Power iteration with two-sided bounds for the Bose–Hubbard model on a ring of eight sites

The bonds ⟨ij⟩ are 1–2, 1–8, 2–3, 3–4, 4–5, 5–6, 6–7, 7–8. N bosons have H = −Σ t(bᵢ†bⱼ + bⱼ†bᵢ) + Σ U nᵢ(nᵢ − 1)/2. Enclose the lowest eigenvalue E₀ for
  (a) N = 2; t = 3; U = 2
  (b) N = 2; t = 3; U = −1
  (c) N = 2; t = 1; U = 12
  (d) N = 2; t = 1; U = 1

Bounds are rounded outwards (lower ones down, upper ones up). Percentages come from the rounded numbers as printed.

(a) Use the symmetric wavefunction ψ of the N positions, labelled by the sites' occupations. A hop from a site with n bosons then carries a factor n. No off-diagonal element is positive, so by Perron–Frobenius some ground state is nonnegative and has every symmetry. Up to the site permutations (1 2 3 4 5 6 7 8) and (1 3)(4 8)(5 7), the amplitudes (with their weights) are ψ₁ on 20000000 (8), ψ₂ on 11000000 (16), ψ₃ on 10100000 (16), ψ₄ on 10010000 (16), ψ₅ on 10001000 (8). The weight w counts the configurations that share an amplitude, times N!/Π nᵢ!. H is symmetric for the squared norm Σ wψ², and ⟨H⟩ = Σ wψ(Hψ)/Σ wψ². On the amplitudes, H acts as
  (Hψ)₁ = 2ψ₁ − 12ψ₂
  (Hψ)₂ = −6ψ₁ − 6ψ₃
  (Hψ)₃ = −6ψ₂ − 6ψ₄
  (Hψ)₄ = −6ψ₃ − 6ψ₅
  (Hψ)₅ = −12ψ₄

For any positive ψ, E₀ lies between the least and the greatest ratio Hψ/ψ (Collatz–Wielandt), taken entry by entry. A well-chosen constant minus H amplifies the ground state. Apply 2 − H repeatedly, removing common factors. Each row gives valid bounds, rounded outwards, with the first entry that sets each, and the best are kept:
ψ | Hψ | least ratio | greatest ratio
(1, 1, 1, 1, 1) | (−10, −12, −12, −12, −12) | −12.0000 (ψ₂) | −10.0000 (ψ₁)
(6, 7, 7, 7, 7) | (−72, −78, −84, −84, −84) | −12.0000 (ψ₁) | −11.1428 (ψ₂)
(42, 46, 49, 49, 49) | (−468, −546, −570, −588, −588) | −12.0000 (ψ₄) | −11.1428 (ψ₁)
(276, 319, 334, 343, 343) | (−3276, −3660, −3972, −4062, −4116) | −12.0000 (ψ₅) | −11.4733 (ψ₂)
The last ψ has ⟨H⟩ = −80726976/6846056 ≤ −11.7917.

Hence −12 ≤ E₀ ≤ −11.7917, a gap of 1.8% of the trial energy's depth below the best unsymmetrized configuration (at 0). Numerically (uncertified) E₀ ≈ −11.7965, so the lower bound has 98% of the slack.

(b) Now
  (Hψ)₁ = −ψ₁ − 12ψ₂
  (Hψ)₂ = −6ψ₁ − 6ψ₃
  (Hψ)₃ = −6ψ₂ − 6ψ₄
  (Hψ)₄ = −6ψ₃ − 6ψ₅
  (Hψ)₅ = −12ψ₄

Apply 3 − H repeatedly:
ψ | Hψ | least ratio | greatest ratio
(1, 1, 1, 1, 1) | (−13, −12, −12, −12, −12) | −13.0000 (ψ₁) | −12.0000 (ψ₂)
(16, 15, 15, 15, 15) | (−196, −186, −180, −180, −180) | −12.4000 (ψ₂) | −12.0000 (ψ₃)
(244, 231, 225, 225, 225) | (−3016, −2814, −2736, −2700, −2700) | −12.3607 (ψ₁) | −12.0000 (ψ₄)
The last ψ has ⟨H⟩ = −40717376/3355064 ≤ −12.1360.

Hence −12.3607 ≤ E₀ ≤ −12.1360, a gap of 2.0% of the trial energy's depth below the best unsymmetrized configuration (at −1). Numerically E₀ ≈ −12.1399, so the lower bound has 98% of the slack.

(c) Now
  (Hψ)₁ = 12ψ₁ − 4ψ₂
  (Hψ)₂ = −2ψ₁ − 2ψ₃
  (Hψ)₃ = −2ψ₂ − 2ψ₄
  (Hψ)₄ = −2ψ₃ − 2ψ₅
  (Hψ)₅ = −4ψ₄

Apply 10 − H repeatedly:
ψ | Hψ | least ratio | greatest ratio
(1, 1, 1, 1, 1) | (8, −4, −4, −4, −4) | −4.0000 (ψ₂) | 8.0000 (ψ₁)
(1, 7, 7, 7, 7) | (−16, −16, −28, −28, −28) | −16.0000 (ψ₁) | −2.2857 (ψ₂)
(13, 43, 49, 49, 49) | (−16, −124, −184, −196, −196) | −4.0000 (ψ₄) | −1.2307 (ψ₁)
(73, 277, 337, 343, 343) | (−232, −820, −1240, −1360, −1372) | −4.0000 (ψ₅) | −2.9602 (ψ₂)
The last ψ has ⟨H⟩ = −21684256/5910976 ≤ −3.6684.

Hence −4 ≤ E₀ ≤ −3.6684, a gap of 9.0% of the trial energy's depth below the best unsymmetrized configuration (at 0). Numerically E₀ ≈ −3.7390, so the lower bound has 79% of the slack.

(d) Now
  (Hψ)₁ = ψ₁ − 4ψ₂
  (Hψ)₂ = −2ψ₁ − 2ψ₃
  (Hψ)₃ = −2ψ₂ − 2ψ₄
  (Hψ)₄ = −2ψ₃ − 2ψ₅
  (Hψ)₅ = −4ψ₄

Apply 1 − H repeatedly:
ψ | Hψ | least ratio | greatest ratio
(1, 1, 1, 1, 1) | (−3, −4, −4, −4, −4) | −4.0000 (ψ₂) | −3.0000 (ψ₁)
(4, 5, 5, 5, 5) | (−16, −18, −20, −20, −20) | −4.0000 (ψ₁) | −3.6000 (ψ₂)
(20, 23, 25, 25, 25) | (−72, −90, −96, −100, −100) | −4.0000 (ψ₄) | −3.6000 (ψ₁)
(92, 113, 121, 125, 125) | (−360, −426, −476, −492, −500) | −4.0000 (ψ₅) | −3.7699 (ψ₂)
(452, 539, 597, 617, 625) | (−1704, −2098, −2312, −2444, −2468) | −3.9612 (ψ₄) | −3.7699 (ψ₁)
The last ψ has ⟨H⟩ = −82806208/21201336 ≤ −3.9057.

Hence −3.9612 ≤ E₀ ≤ −3.9057, a gap of 1.4% of the trial energy's depth below the best unsymmetrized configuration (at 0). Numerically E₀ ≈ −3.9073, so the lower bound has 97% of the slack.